Weighted cluster bounds for the extended Hubbard model on the zigzag ladder at n = 3/5

Spin-½ electrons move on an infinite one-dimensional lattice. The bonds are of two types:
  α (first neighbours): j–(j+1), with t = 1, V = 1
  β (second neighbours): j–(j+2), with t = 0.5, V = 0.5
Each site has four bonds.

  H = Σ_bonds [−t T_ij + V n_i n_j] + Σ_sites U d_i,

with T_ij = Σ_σ (c†_iσ c_jσ + h.c.), n_i = n_i↑ + n_i↓ and d_i = n_i↑ n_i↓. Here U = 10. There are n = 3/5 electrons per site, and e is the ground-state energy per site. How well do clusters of 2 to 8 sites bound e from below?

Bounds are rounded outwards (lower ones down, upper ones up), and levels are rounded down unless marked “about”. Unless stated otherwise, gaps and percentages come from the printed numbers.

Single bonds. Sharing each site's terms equally among its bonds writes H − μ Σ n_i, with μ = 2.4, as a sum of two-site operators h.
  α, 1 per cell: h = −T_12 + n_1 n_2 + 2.5(d_1 + d_2) − 0.6(n_1 + n_2). Its covalent and even ionic singlets form [[−0.2, −2], [−2, 1.3]]. With N = 0 to 4 electrons the lowest levels are 0, −1.6, 0.55 − 0.25√73 ≥ −1.5861, 1.7 and 6.6.
  β, 1 per cell: h = −0.5 T_12 + 0.5 n_1 n_2 + 2.5(d_1 + d_2) − 0.6(n_1 + n_2). Its covalent and even ionic singlets form [[−0.7, −1], [−1, 1.3]]. The levels are 0, −1.1, 0.3 − √2 ≥ −1.1143, 1.2 and 4.6.
A cell has ⟨Σ n_i⟩ = 0.6, so e ≥ −1.6 − 1.1143 + 2.4 × 0.6 = −1.2743.

Upper bounds come from trial states. Uncorrelated sites, filled at random so as to minimize just the on-site terms, have energy 0.54. A Hartree–Fock state in a quadrupled cell (local spins up to 0.25, hardly any net spin) gives e ≤ −0.2428. Matrix-product states of bond dimension 16, 40 and 100 give e ≤ −0.4868, −0.4941 and −0.4955. A gap is the distance from a lower bound to −0.4955, relative to the energy 0.54 + 0.4955 = 1.0355 gained over the uncorrelated sites.

Anderson's clusters. Averaging a ground state over the lattice's symmetries keeps its energy and gives equivalent terms equal means. So if a cluster operator h has the same total coefficient, for each type of term, as one cell of H − μ Σ n_i, then e − 0.6μ = ⟨h⟩, which is at least the lowest level λ of h over all sectors of particle number and Sᶻ. Each bound has its own best μ, and a cluster's means refer to a mixture of the lowest states of h with the right density. The table gives the lower bound on e when each total is shared equally, and when the shares are optimized.
row | sites | shape | bonds | largest sector | equal weights | optimized | gap | seconds
(a) | 0 1 2 | triangle | 2α 1β | 9 | −0.9723 | −0.9723 | 46% | <0.1
(b) | 0 1 2 3 | two triangles | 3α 2β | 36 | −0.7402 | −0.7113 | 21% | <0.1
(c) | 0 1 2 3 4 | three triangles | 4α 3β | 100 | −0.7030 | −0.6229 | 12% | 0.2
(d) | 0 1 2 3 4 5 | four triangles | 5α 4β | 400 | −0.6485 | −0.5854 | 8.7% | 0.6
(e) | 0 1 2 3 4 5 6 | five triangles | 6α 5β | 1225 | −0.6411 | −0.5705 | 7.2% | 2
(f) | 0 1 2 3 4 5 6 7 | six triangles | 7α 6β | 4900 | −0.6101 | −0.5479 | 5.1% | 10
Optimized, (d) with 6 sites beats every equal-weight row.

Number the sites as listed, from 1. Row (b) has bonds α 12 23 34, β 13 24. Its optimized weights, at μ = 2.76, round to
  h = −0.86(T_12 + T_34)/2 − 0.14 T_23 − 0.5(T_13 + T_24)/2 + 4.06(d_1 + d_4)/2 + 5.94(d_2 + d_3)/2 + 0.22(n_1 n_2 + n_3 n_4)/2 + 0.78 n_2 n_3 + 0.5(n_1 n_3 + n_2 n_4)/2 − 0.8(n_1 + n_4)/2 − 1.96(n_2 + n_3)/2.
With 0, 1, 2, … electrons the lowest levels are about 0.00, −1.53, −2.368, −2.367, −1.89, 0.05, 2.39, 6.05, 10.48. The proved minimum gives e ≥ −2.3676 + 2.76 × 0.6 = −0.7116. A separate certificate, not shown, has less rounded coefficients, and its own minimum over all particle numbers gives −0.7113.

Row (c) has bonds α 12 23 34 45, β 13 24 35. Its optimized weights, at μ = 2.28, round to
  h = −0.3(T_12 + T_45)/2 − 0.7(T_23 + T_34)/2 − 0.41(T_13 + T_35)/2 − 0.09 T_24 + 1.36(d_1 + d_5)/2 + 3.91(d_2 + d_4)/2 + 4.73 d_3 − 0.21(n_1 n_2 + n_4 n_5)/2 + 1.21(n_2 n_3 + n_3 n_4)/2 + 0.54(n_1 n_3 + n_3 n_5)/2 − 0.04 n_2 n_4 − 0.21(n_1 + n_5)/2 − 0.79(n_2 + n_4)/2 − 1.28 n_3.
The levels are about 0.00, −1.59, −1.985, −1.991, −1.980, −1.47, −0.88, 0.08, 1.69, 4.42, 11.44. The proved minimum gives e ≥ −1.9909 + 2.28 × 0.6 = −0.6229.

Row (d) has bonds α 12 23 34 45 56, β 13 24 35 46. Its optimized weights, at μ = 2.06, round to
  h = −0.32(T_12 + T_56)/2 − 0.44(T_23 + T_45)/2 − 0.24 T_34 − 0.17(T_13 + T_46)/2 − 0.33(T_24 + T_35)/2 + 1.33(d_1 + d_6)/2 + 3.53(d_2 + d_5)/2 + 5.14(d_3 + d_4)/2 + 0.55(n_2 n_3 + n_4 n_5)/2 + 0.45 n_3 n_4 + 0.15(n_1 n_3 + n_4 n_6)/2 + 0.35(n_2 n_4 + n_3 n_5)/2 − 0.04(n_1 + n_6)/2 − 0.61(n_2 + n_5)/2 − 1.41(n_3 + n_4)/2.
The levels are about 0.00, −1.14, −1.72, −1.822, −1.821, −1.61, −1.02, −0.25, 0.59, 2.48, 4.53, 7.82, 11.88. The proved minimum gives e ≥ −1.8224 + 2.06 × 0.6 = −0.5864. A separate certificate with less rounded coefficients gives −0.5854.

Row (e) has bonds α 12 23 34 45 56 67, β 13 24 35 46 57. In its certificate, at μ = 2.52, h is the sum over rows of the coefficient times the average of the operators.
operators | equal share | mean at equal shares (uncertified) | optimized coefficient, rounded
T_ij on α bonds, total −1:
  T_12, T_67 | 1/3 | 0.97 | −0.25
  T_23, T_56 | 1/3 | 0.95 | −0.34
  T_34, T_45 | 1/3 | 0.76 | −0.41
T_ij on β bonds, total −0.5:
  T_13, T_57 | 2/5 | 0.79 | −0.08
  T_24, T_46 | 2/5 | 0.57 | −0.26
  T_35 | 1/5 | 0.36 | −0.16
d_i, total 10:
  d_1, d_7 | 2/7 | 0.01 | 0.89
  d_2, d_6 | 2/7 | 0.02 | 2.68
  d_3, d_5 | 2/7 | 0.02 | 4.04
  d_4 | 1/7 | 0.01 | 2.39
n_i n_j on α bonds, total 1:
  n_1 n_2, n_6 n_7 | 1/3 | 0.31 | −0.06
  n_2 n_3, n_5 n_6 | 1/3 | 0.22 | 0.36
  n_3 n_4, n_4 n_5 | 1/3 | 0.19 | 0.7
n_i n_j on β bonds, total 0.5:
  n_1 n_3, n_5 n_7 | 2/5 | 0.32 | 0.1
  n_2 n_4, n_4 n_6 | 2/5 | 0.25 | 0.25
  n_3 n_5 | 1/5 | 0.28 | 0.15
n_i, total −2.52:
  n_1, n_7 | 2/7 | 0.71 | −0.11
  n_2, n_6 | 2/7 | 0.59 | −0.48
  n_3, n_5 | 2/7 | 0.55 | −1.17
  n_4 | 1/7 | 0.49 | −0.76
The levels are about 0.00, −1.12, −1.75, −1.96, −2.082, −2.083, −1.96, −1.54, −1.10, −0.49, 0.87, 2.30, 4.58, 7.33, 10.96. The proved minimum gives e ≥ −2.0827 + 2.52 × 0.6 = −0.5707. A separate certificate with less rounded coefficients gives −0.5705. Equal weights let ⟨T_13⟩ exceed ⟨T_35⟩ by 0.43, and the optimum brings both to about 0.58.

Reweighting (e) gains 0.0706, or 48% of its gap at equal weights. By the unrounded bounds of separate runs, reweighting only n_i gives 31% of that gain, only T_ij gives 25%, only n_i n_j gives 16% and only d_i gives 2%. Reweighting all but n_i gives 87%, all but T_ij gives 81%, all but n_i n_j gives 94% and all but d_i gives 77%.

The gap 0.0750 of (e) splits among the terms of H by the difference of their uncertified means:
term | coefficient per site | mean in the bound | in the best trial state | part of the gap
T_ij on α bonds | −1 | 0.8834 | 0.8484 | 0.035
T_ij on β bonds | −0.5 | 0.5774 | 0.4914 | 0.043
d_i | 10 | 0.0174 | 0.0162 | −0.012
n_i n_j on α bonds | 1 | 0.2693 | 0.2731 | 0.004
n_i n_j on β bonds | 0.5 | 0.3170 | 0.3273 | 0.005

Result: −0.5479 ≤ e ≤ −0.4955, a gap of 5.1%. The lower bound comes from row (f), by a separate certificate that is not shown. The best mean-field energy found, −0.2428, is too high by 0.2527 to 0.3051.